Two-mode Dicke model of 50 + 1 qubits with a diamagnetic term

Qubits with Pauli matrices X, Y, Z form groups of N = 50 and 1, and Σₛ sums over group s. They couple to two untruncated modes through q = a + a†, q′ = b + b† and yₛ = ΣₛXᵢ/√Nₛ. In units of a's quantum,
H = a†a + 2.25b†b + 0.25Σ₁Zᵢ + Σ₂Zᵢ + 0.25q² + 0.2qy₁ + 0.2qy₂ + 0.5q′y₂.
Enclose the ground energy E over all spin sectors, and ⟨q²⟩.

Bounds and percentage ranges are rounded outwards (lower ends down, upper ends up), and product states' energies are rounded up. Gaps and percentage errors come from the printed numbers.

With |A|² = A†A, a†a = |a − a†|²/4 + q²/4 − 1/2, so the commuting coordinates x = (q, q′, y₁, y₂) have the potential xᵀKx/4, with K = [2, 0, 0.4, 0.4; 0, 2.25, 0, 1; 0.4, 0, 0, 0; 0.4, 1, 0, 0]. The qubits' splittings are Δ = 0.5, 2. If each group were an oscillator (Holstein–Primakoff), the squared frequencies would be the eigenvalues of diag(1, 2.25, 0.5, 2)(K + diag(0, 0, 0.5, 2)), so z⁴ − 11.3125z³ + 36.240625z² − 37.54375z + 6.21 = 0 and z ≈ 0.203, 1.71, 2.65, 6.74. The unrounded roots estimate E as (Σ√z − 5.75)/2 − 13.5 ≈ −13.38264. A product state with ⟨X⟩ = 0, 0, and each mode in its best Gaussian state, gives E ≤ −13.2928. Ritz's method on 15872 permutation-symmetric states about it gives E ≤ −13.3771, a gain of C ≈ 0.0843.

From below, subtract |A|²/4 for one operator A on each mode and each qubit, as if the ground state were a Gaussian in x.
For a: A = (a − a†) + 1.395q − 0.015q′ + 0.215y₁ + 0.123y₂. Its commutator leaves (1.395 − 1)/2 = 0.1975.
For b: A = 1.5(b − b†) − 0.022q + 1.463q′ + 0.004y₁ + 0.364y₂. Its commutator leaves (2.1945 − 2.25)/2 = −0.02775.
For a qubit of group 1: A = −icY + 0.708(X − y₁/√50) + (0.152q + 0.002q′ + 0.673y₁ − 0.008y₂)/√50. Its own X has the weight 0.708 + (0.673 − 0.708)/50 = 0.7073, so c = 0.5/0.7073 ≈ 0.70691 makes the commutator supply 0.25Z. In the sum over the group, Σ(X − y/√N)² = N − y² and its cross terms cancel, so the group costs 50(c² + 0.708²)/4 ≤ 12.5124.
For the single qubit: A = −icY + 0.165q + 0.325q′ − 0.015y₁ + 1.439y₂, with c = 2/1.439. Adding 1.491²(y₂² − 1)/4 = 0 makes its cost (c² + 1.491²)/4 ≤ 1.0387.
Let W's rows be the linear forms in x that end each A. What is left of K is
K + diag(0, 0, 0.708², 1.491²) − WᵀW = [0.003162, −0.000818, 0.000342, 0.000204; −0.000818, 0.003777, 0.000902, 0.001654; 0.000342, 0.000902, 0.001869, −0.000932; 0.000204, 0.001654, −0.000932, 0.004671].
That is positive semidefinite, with the nonzero pivots 0.0032, 0.0036, 0.0016, 0.0025, so E ≥ 0.1975 − 0.02775 − 12.5124 − 1.0387 = −13.38135.

With more digits, and with parts of W left out:
restriction | lower bound | gap/C | time
no x in the modes' A (adiabatic) | −15.126 | 21 | 20 ms
W diagonal | −14.206 | 9.8 | 20 ms
no q or q′ in the qubits' A | −13.446 | 0.82 | 20 ms
no y in the modes' A | −13.492 | 1.4 | 20 ms
no restriction | −13.3784 | 0.015 | 20 ms
The oscillator estimate is too low by 5.0% to 6.6% of C.

Re-optimized squares give H + 0.05q² ≥ −13.3418 and H − 0.05q² ≥ −13.4171. Subtracting E ≤ −13.3771 and dividing shows 0.706 ≤ ⟨q²⟩ ≤ 0.8 in the ground state, where a's vacuum has 1.

With one thing changed, and C taken afresh in each row:
change | product state's ⟨X⟩ | its energy | oscillator estimate | E | gap/C
mode–qubit couplings × 0.25 | 0, 0 | −13.2928932 | −13.2980372 | [−13.2980245, −13.2980196] | 9.6e-4
× 0.5 | 0, 0 | −13.292893 | −13.313796 | [−13.313573, −13.313504] | 0.0033
× 0.75 | 0, 0 | −13.29289 | −13.34125 | [−13.34004, −13.33968] | 0.0077
× 1.5 | 0, 0 | −13.2928 | −13.5313 | [−13.4974, −13.4908] | 0.033
× 2 | 0.159, 0.655 | −13.333 | unstable | [−13.706, −13.677] | 0.084
each N × 4 | 0, 0 | −53.79289 | −53.88264 | [−53.88144, −53.88102] | 0.0048
each N × 20 | 0, 0 | −269.792893 | −269.882644 | [−269.882396, −269.882300] | 0.0011